A stack of five layers of electrons

Fermions with the Coulomb interaction fill parallel planes, each with density 1/(πr_s²) and a neutralizing background in that plane, with no tunnelling. In Hartree units, we bound the ground-state energy per particle, ε, for d = 2, 5 and 10.

Layer | Height z | Charge | r_s | Flavours | Principal masses
1 | 0 | −1 | 6 | 6 | 1, 5
2 | d | −1 | 8 | 1 | 1, 5
3 | 2d | −1 | 6 | 4 | 1, 4
4 | 4d | −1 | 3 | 2 | 1
5 | 5d | −1 | 3 | 2 | 2

Bounds on ε are rounded outwards (lower ones down, upper ones up). Gaps and the trial's gain come from the printed numbers.

A layer with ν flavours has kinetic energy at least t = 1/(ν m r_s²), and its Fermi sea has the exchange energy −8/(3π√ν r_s), with m the masses' geometric mean and exchange reduced by the ellipse. From above, each layer is independently a sea, a polarized sea or a crystal (a polarized determinant of Gaussians on a triangular lattice). Let x be its share of the particles.

Layer | Share x | t | Exchange | Best state | Kinetic | Potential
1 | 16/169 | 0.00207 | −0.0555 | crystal | 0.0289 | −0.1624
2 | 9/169 | 0.00699 | −0.102 | crystal | 0.0162 | −0.1218
3 | 16/169 | 0.00347 | −0.0687 | crystal | 0.0301 | −0.1624
4 | 64/169 | 0.05556 | −0.200 | polarized | 0.1111 | −0.2829
5 | 64/169 | 0.02778 | −0.200 | crystal | 0.0704 | −0.3061
So Σxt = 0.03246 and ε ≤ −0.185.

From below (Onsager, Lieb–Narnhofer), smear each charge of layer i, and its background, over a ball of radius Rᵢ, and let zᵢⱼ be the layers' distances. By Newton's theorem that can only lower repulsion. The smeared energy is positive, once the self-energies 3x/(5R) are added. A sheet's potential is −2πn|z|, so unsmearing the backgrounds costs xᵢ⟨|zᵢⱼ + h − h′| − zᵢⱼ⟩/r_s,j² for each ordered pair of layers, h and h′ being heights in their balls. Within a layer that's 18xR/(35r_s²). For hollow shells 3/5 and 18/35 become 1/2 and 2/3.

d = 2 | 1 | 2 | 3 | 4 | 5
R | 4.8 | 4.4 | 4.1 | 2.6 | 2.6
R/r_s | 0.80 | 0.55 | 0.68 | 0.87 | 0.87
self-energy | 0.01183 | 0.00726 | 0.01385 | 0.08739 | 0.08739
own background | 0.00649 | 0.00188 | 0.00555 | 0.05626 | 0.05626
The overlap 4–5 (2.6 + 2.6 > 2) costs 0.01450, 1–2 (4.8 + 4.4 > 2) costs 0.00258, 2–3 (4.4 + 4.1 > 2) costs 0.00216, 1–3 (4.8 + 4.1 > 4) costs 0.00095 and 3–4 (4.1 + 2.6 > 4) costs 0.00073. The remaining overlaps 2–4 and 3–5 together cost less than 0.00001. So ε ≥ 0.03246 − 0.20772 − 0.12644 − 0.02093, which certifies −0.323.

d = 5 | 1 | 2 | 3 | 4 | 5
R | 5.9 | 5.6 | 5.9 | 3.2 | 3.2
R/r_s | 0.98 | 0.70 | 0.98 | 1.1 | 1.1
self-energy | 0.00963 | 0.00571 | 0.00963 | 0.07101 | 0.07101
own background | 0.00798 | 0.00240 | 0.00798 | 0.06925 | 0.06925
The overlap 1–2 (5.9 + 5.6 > 5) costs 0.00077, 2–3 (5.6 + 5.9 > 5) costs 0.00077 and 4–5 (3.2 + 3.2 > 5) costs 0.00014. The remaining overlap 1–3 costs less than 0.00001. So ε ≥ 0.03246 − 0.16699 − 0.15686 − 0.00169, which certifies −0.294.

d = 10 | 1 | 2 | 3 | 4 | 5
R | 6.4 | 7.9 | 6.4 | 3.2 | 3.2
R/r_s | 1.1 | 0.99 | 1.1 | 1.1 | 1.1
self-energy | 0.00888 | 0.00404 | 0.00888 | 0.07101 | 0.07101
own background | 0.00866 | 0.00338 | 0.00866 | 0.06925 | 0.06925
The overlap 1–2 (6.4 + 7.9 > 10) costs 0.00005 and 2–3 (7.9 + 6.4 > 10) costs 0.00005. So ε ≥ 0.03246 − 0.16382 − 0.15920 − 0.00010, which certifies −0.291.

ε ≥ | d = 2 | d = 5 | d = 10
equal shells | −0.349 (R = 2.3) | −0.315 (R = 2.8) | −0.315 (R = 2.9)
unequal shells | −0.339 | −0.306 | −0.304
unequal balls | −0.323 | −0.294 | −0.291
best gap/0.217, the trial's gain over Σxt | 64% | 50% | 49%